Lowest energy at 2 flux quanta per cell in a hexagonal lattice with plane group p3

A spinless charge in the infinite plane has H = (−i∇ − A)² + V, with

V = −0.05 C₁ − 0.05 C₂ − 0.05 C₃
C₁ = cos x + cos y + cos(x − y)
C₂ = sin x − sin y − sin(x − y)
C₃ = sin(2x − y) − sin(x − 2y) − sin(x + y)

The coordinates are the phases bᵢ·r of the cell's reciprocal basis, so ∇² = ∂x² + ∂x∂y + ∂y², with energies in units of ħ²b₁²/2m. Reciprocal vectors G = (h, j) have integer entries, and |G|² = h² + hj + j². Lengths are in units of 1/b₁. The field B = curl A is uniform, and B times the cell's area is 2π × 2. Bound the bottom E₀ of the spectrum.

Bounds are rounded outwards (lower ones down, upper ones up) unless marked ≈, and the factors exp(−X/2) and √(1 − exp(−X)) below are rounded up. Percentages come from the printed numbers.

The cell's area is 4π²/√0.75, so B ≈ 0.27566445, and without V the Landau levels are (2n + 1)B. Term by term V ≥ −(0.05×3 + 0.05×3 + 0.05×3) = −0.45, and subdividing the cell proves V ≥ v = −0.156. Hence E₀ ≥ B + v ≥ 0.1196. By the diamagnetic inequality, E₀ is also at least its value with no field, which plane waves put above −0.0084. To mix the two, let K = (−i∇ − A)² ≥ B and write H = 0.9K + (0.1K + V). The bracket is at least the bottom of −0.1∇² + V, which plane waves put above −0.0557. So E₀ ≥ 0.9B − 0.0557 ≥ 0.1923, better than either.

Let P project on the lowest Landau level. It turns a wave exp(iG·r) into exp(−X/2) times a unitary, with X = |G|²/2B. These are the waves of V and V²:

wave | G² | sum of coefficients' sizes ≤ | X | exp(−X/2) ≤
C₁ | 1 | 3 | 1.814 | 0.404
C₂ | 1 | 3 | 1.814 | 0.404
C₃ | 3 | 3 | 5.44 | 0.066
C₄ = cos(2x − y) + cos(x − 2y) + cos(x + y) | 3 | 3 | 5.44 | 0.066
C₆ = sin 2x − sin 2y − sin(2x − 2y) | 4 | 3 | 7.26 | 0.027
C₇ = cos(3x − y) + cos(2x − 3y) + cos(x + 2y) | 7 | 3 | 12.7 | 0.002
C₈ = sin(3x − y) − sin(2x − 3y) − sin(x + 2y) | 7 | 3 | 12.7 | 0.002
C₉ = cos(3x − 2y) + cos(2x + y) + cos(x − 3y) | 7 | 3 | 12.7 | 0.002
C₁₀ = sin(3x − 2y) − sin(2x + y) − sin(x − 3y) | 7 | 3 | 12.7 | 0.002
C₁₁ = cos 3x + cos 3y + cos(3x − 3y) | 9 | 3 | 16.3 | 0.001
C₁₂ = cos(4x − 2y) + cos(2x − 4y) + cos(2x + 2y) | 12 | 3 | 21.8 | 0.001

So ‖PVP‖ ≤ 0.15×0.404 + 0.15×0.404 + 0.15×0.066 = 0.1311. Each wave leaks out of the level with amplitude √(1 − exp(−X)), so the squared coupling to higher levels is at most (0.15×0.915 + 0.15×0.915 + 0.15×0.998)² ≤ 0.1800. It's also at most ‖PV²P‖, and
V² = 0.01125 − 0.005 C₂ + 0.0025 C₄ + 0.0025 C₆ − 0.0025 C₇ + 0.0025 C₈ + 0.0025 C₉ + 0.0025 C₁₀ + 0.0025 C₁₁ − 0.00125 C₁₂
makes that at most 0.01125 + 0.015×0.404 + 0.0075×0.066 + 0.0075×0.027 + 0.0075×0.002 + 0.0075×0.002 + 0.0075×0.002 + 0.0075×0.002 + 0.0075×0.001 + 0.00375×0.001 ≤ 0.0181. The two blocks of H are at least B − 0.1311 ≥ 0.14456 and 3B + v ≥ 0.67099. The 2×2 matrix with that diagonal and squared coupling 0.0181 gives E₀ ≥ 0.1121, which is no improvement. From above, the level's Gaussian state damps each wave by exp(−X). Centred at (0, 0)π, where C₁ ≈ 3.00, C₂ ≈ 0 and C₃ ≈ 0, it gives E₀ ≤ 0.2513.

The unitaries for (1, 0) and (0, 1) commute up to exp(±2πi × 1/2), so they reduce to 2×2 clock and shift matrices, times phases exp(iθ₁) and exp(iθ₂). Now let P keep N levels. At each θ, Ritz's method gives an upper bound. Any E < (2N + 1)B + v is a lower one if no eigenvalue falls below it on subtracting [PV²P − (PVP)²]/[(2N + 1)B + v − E] (Schur). The best state's energy is stationary in θ, so a grid of half-spacing δ misses it by at most ½Σ|V(G)|(|h| + |j|)²δ² ≈ 0.762δ², an allowance that the lower bounds include.

N | (2N + 1)B + v | E₀ ≥ | E₀ ≤ | width/(B − E₀) | allowance for θ | time
1 | 0.67 | 0.2138 | 0.2279 | 27% | 7.2×10⁻⁵ | 1.2 s
2 | 1.22 | 0.2206 | 0.2263 | 11% | 7.2×10⁻⁵ | 0.8 s
4 | 2.32 | 0.2234 | 0.2257 | 4.5% | 8.0×10⁻⁶ | 0.99 s
8 | 4.53 | 0.22412 | 0.22423 | 0.21% | 8.0×10⁻⁶ | 1.3 s
32 | 17.76 | 0.2241420 | 0.2241501 | 0.016% | 8.0×10⁻⁶ | 5.8 s

So 0.2241420 ≤ E₀ ≤ 0.2241501, and the lattice lowers the energy by between 0.0515143 and 0.0515225. The lowest level's upper bound alone finds 93% of the proved 0.0515143. At other fields:

flux quanta | B | E₀ | B − E₀
0 | 0 | [−0.0084, −0.0083] | [0.0083, 0.0084]
1 | 0.13783 | [0.1001, 0.1003] | [0.0375, 0.0378]
2 | 0.27566445 | [0.2241420, 0.2241501] | [0.0515143, 0.0515225]
4 | 0.55133 | [0.4753, 0.4755] | [0.0758, 0.0761]